The order of the low levels of LiH₄⁵⁺ (centred square, R = 2.5 bohr)

Two electrons move in the continuum around fixed nuclei: H(1), H(2), H(3) and H(4) go round a square, at a distance R from Li at its centre, where R = 2.5. In atomic units Ĥ = h₁ + h₂ + 1/r₁₂, with h = −∇²/2 − 3/r_Li − 1/r_H(1) − 1/r_H(2) − 1/r_H(3) − 1/r_H(4). Energies omit the nuclear repulsion, 4·3/2.5 + 4·1/3.536 + 2·1/5 ≈ 6.331. The point group is D4h, with Li at (0, 0, 0) and H(1) at (2.50, 0, 0) and the others placed by symmetry. Levels are numbered 1¹A₁g, 2¹A₁g, … in each sector. How much of their order can be proved?

Bounds are rounded outwards (lower ones down, upper ones up). Gaps come from the printed numbers.

The states of h below −1.11 are counted by the eigenvalues above 1 of its Birman–Schwinger kernel. Expanding that in 1925 Sturmians, with a bound on the rest, shows that eigenvalue number 30 is at most 0.98, so there are only 29: 6×a₁g + 5×eu + 3×a₂u + 2×b₁g + 2×b₂g + 2×eg + b₂u + b₁u. Gaussian orbitals |i⟩ approximate those, and a₂u + 2×a₁g + 2×eu + b₁g more allow for correlation. Bounds on their residuals prove h ≥ Σ eᵢ|i⟩⟨i| − 1.11(1 − P), where P projects on all 37. These are the main ones used below, with their radius about the centre of charge, their mean inverse distance from each kind of centre (which shows where they sit) and their e:

orbital | √⟨r²⟩ | ⟨1/r_Li⟩ | ⟨1/r_H(1)⟩ | e
1a₁g | 0.578 | 3.00 | 0.40 | −6.102
1eu | 1.83 | 0.72 | 0.44 | −2.816
2a₁g | 2.07 | 0.75 | 0.45 | −2.770
1a₂u | 1.62 | 0.82 | 0.37 | −2.585
1b₁g | 2.5 | 0.44 | 0.53 | −2.322
2eu | 2.7 | 0.58 | 0.47 | −1.953
3a₁g | 2.5 | 0.59 | 0.42 | −1.931
1b₂g | 2.6 | 0.46 | 0.38 | −1.903
1eg | 2.6 | 0.46 | 0.35 | −1.787

Without repulsion a configuration has its bare energy, the sum of its e. A state with an electron outside P is only known to lie above −6.102 − 1.11 = −7.212, a ceiling on every bound from these orbitals. Bazley's projection restores part of the repulsion: by Cauchy–Schwarz, 1/r₁₂ is at least the operator that is (Q r₁₂ Q)⁻¹ on a set Q of configurations and 0 elsewhere, so that replacement lowers every level. Here Q holds all 1369 products, and the true Ĥ in the same space gives upper bounds (34 s). Each gap is relative to the level's distance below the one-electron ion at −6.100.

level | leading configuration (uncertified) | its bare energy | lower | upper | gap
1¹A₁g | (1a₁g)² 96% | −6.102 − 6.102 = −12.204 | −10.629 | −10.468 | 3.7%
1³A₁g | 1a₁g 2a₁g 97% | −6.102 − 2.770 = −8.872 | −8.343 | −8.333 | 0.45%
1³Eu | 1a₁g 1eu 94% | −6.102 − 2.816 = −8.918 | −8.326 | −8.314 | 0.54%
1¹Eu | 1a₁g 1eu 90% | −6.102 − 2.816 = −8.918 | −8.295 | −8.274 | 0.97%
2¹A₁g | 1a₁g 2a₁g 90% | −6.102 − 2.770 = −8.872 | −8.280 | −8.244 | 1.7%
1³A₂u | 1a₁g 1a₂u 95% | −6.102 − 2.585 = −8.687 | −8.026 | −8.005 | 1.1%
1³B₁g | 1a₁g 1b₁g 98% | −6.102 − 2.322 = −8.424 | −8.007 | −7.989 | 0.95%
1¹B₁g | 1a₁g 1b₁g 98% | −6.102 − 2.322 = −8.424 | −8.006 | −7.987 | 1.0%
1¹A₂u | 1a₁g 1a₂u 90% | −6.102 − 2.585 = −8.687 | −7.977 | −7.940 | 2.0%
1³B₂g | 1a₁g 1b₂g 96% | −6.102 − 1.903 = −8.005 | −7.586 | −7.566 | 1.4%
1¹B₂g | 1a₁g 1b₂g 96% | −6.102 − 1.903 = −8.005 | −7.586 | −7.564 | 1.5%
2³A₁g | 1a₁g 3a₁g 94% | −6.102 − 1.931 = −8.033 | −7.573 | −7.552 | 1.4%
2³Eu | 1a₁g 2eu 89% | −6.102 − 1.953 = −8.055 | −7.556 | −7.531 | 1.7%
3¹A₁g | 1a₁g 3a₁g 82% | −6.102 − 1.931 = −8.033 | −7.540 | −7.500 | 2.9%
2¹Eu | 1a₁g 2eu 81% | −6.102 − 1.953 = −8.055 | −7.515 | −7.472 | 3.1%
1³Eg | 1a₁g 1eg 95% | −6.102 − 1.787 = −7.889 | −7.476 | −7.455 | 1.5%
1¹Eg | 1a₁g 1eg 95% | −6.102 − 1.787 = −7.889 | −7.475 | −7.453 | 1.6%

The same calculation puts every other level at −7.342 or above, so exactly 6·1 + 3·2 + 5·3 + 3·6 = 45 states lie lower, counting each level's spin and spatial degeneracy. The proved order is 1¹A₁g < 1³A₁g < 1³Eu < {1¹Eu, 2¹A₁g} < {1³A₂u, 1³B₁g, 1¹B₁g} < 1¹A₂u < {1³B₂g, 1¹B₂g, 2³A₁g, 2³Eu, 3¹A₁g, 2¹Eu, 1³Eg, 1¹Eg}, with chains of overlapping enclosures in braces. Within braces, 1³B₂g and 1¹B₂g lie below 2³Eu and 3¹A₁g; 2³A₁g lies below 3¹A₁g and 2¹Eu; 2³Eu lies below 2¹Eu, 1³Eg and 1¹Eg; 3¹A₁g lies below 1³Eg and 1¹Eg. Repulsion puts 1¹B₁g below 1¹A₂u, although 1a₁g 1b₁g starts 0.263 above 1a₁g 1a₂u.

Separate Temple–Lehmann bounds with correlated Gaussians narrow 1¹A₁g to [−10.48099302, −10.48098886], 1³A₁g to [−8.335476, −8.335373] and 1³Eu to [−8.315571, −8.315331].

Where one configuration makes up at least half of both a triplet and a singlet of the same symmetry, the best of these enclosures test Hund's rule. The means are those of the pure configuration in each spin:

configuration | levels | ⟨r₁₂⟩ | ⟨1/r₁₂⟩ | singlet − triplet | lower level
1a₁g 2a₁g | 1³A₁g, 2¹A₁g | 2.03, 2.00 | 0.568, 0.694 | [0.055373, 0.091476] | triplet
1a₁g 1eu | 1³Eu, 1¹Eu | 1.82, 1.73 | 0.658, 0.750 | [0.020331, 0.041571] | triplet
1a₁g 1a₂u | 1³A₂u, 1¹A₂u | 1.63, 1.53 | 0.731, 0.856 | [0.028, 0.086] | triplet
1a₁g 1b₁g | 1³B₁g, 1¹B₁g | 2.50, 2.49 | 0.442, 0.445 | [−0.017, 0.020] | undecided
1a₁g 1b₂g | 1³B₂g, 1¹B₂g | 2.48, 2.48 | 0.459, 0.463 | [−0.020, 0.022] | undecided
1a₁g 3a₁g | 2³A₁g, 3¹A₁g | 2.44, 2.43 | 0.490, 0.555 | [0.012, 0.073] | triplet
1a₁g 2eu | 2³Eu, 2¹Eu | 2.52, 2.47 | 0.523, 0.599 | [0.016, 0.084] | triplet
1a₁g 1eg | 1³Eg, 1¹Eg | 2.51, 2.50 | 0.456, 0.461 | [−0.020, 0.023] | undecided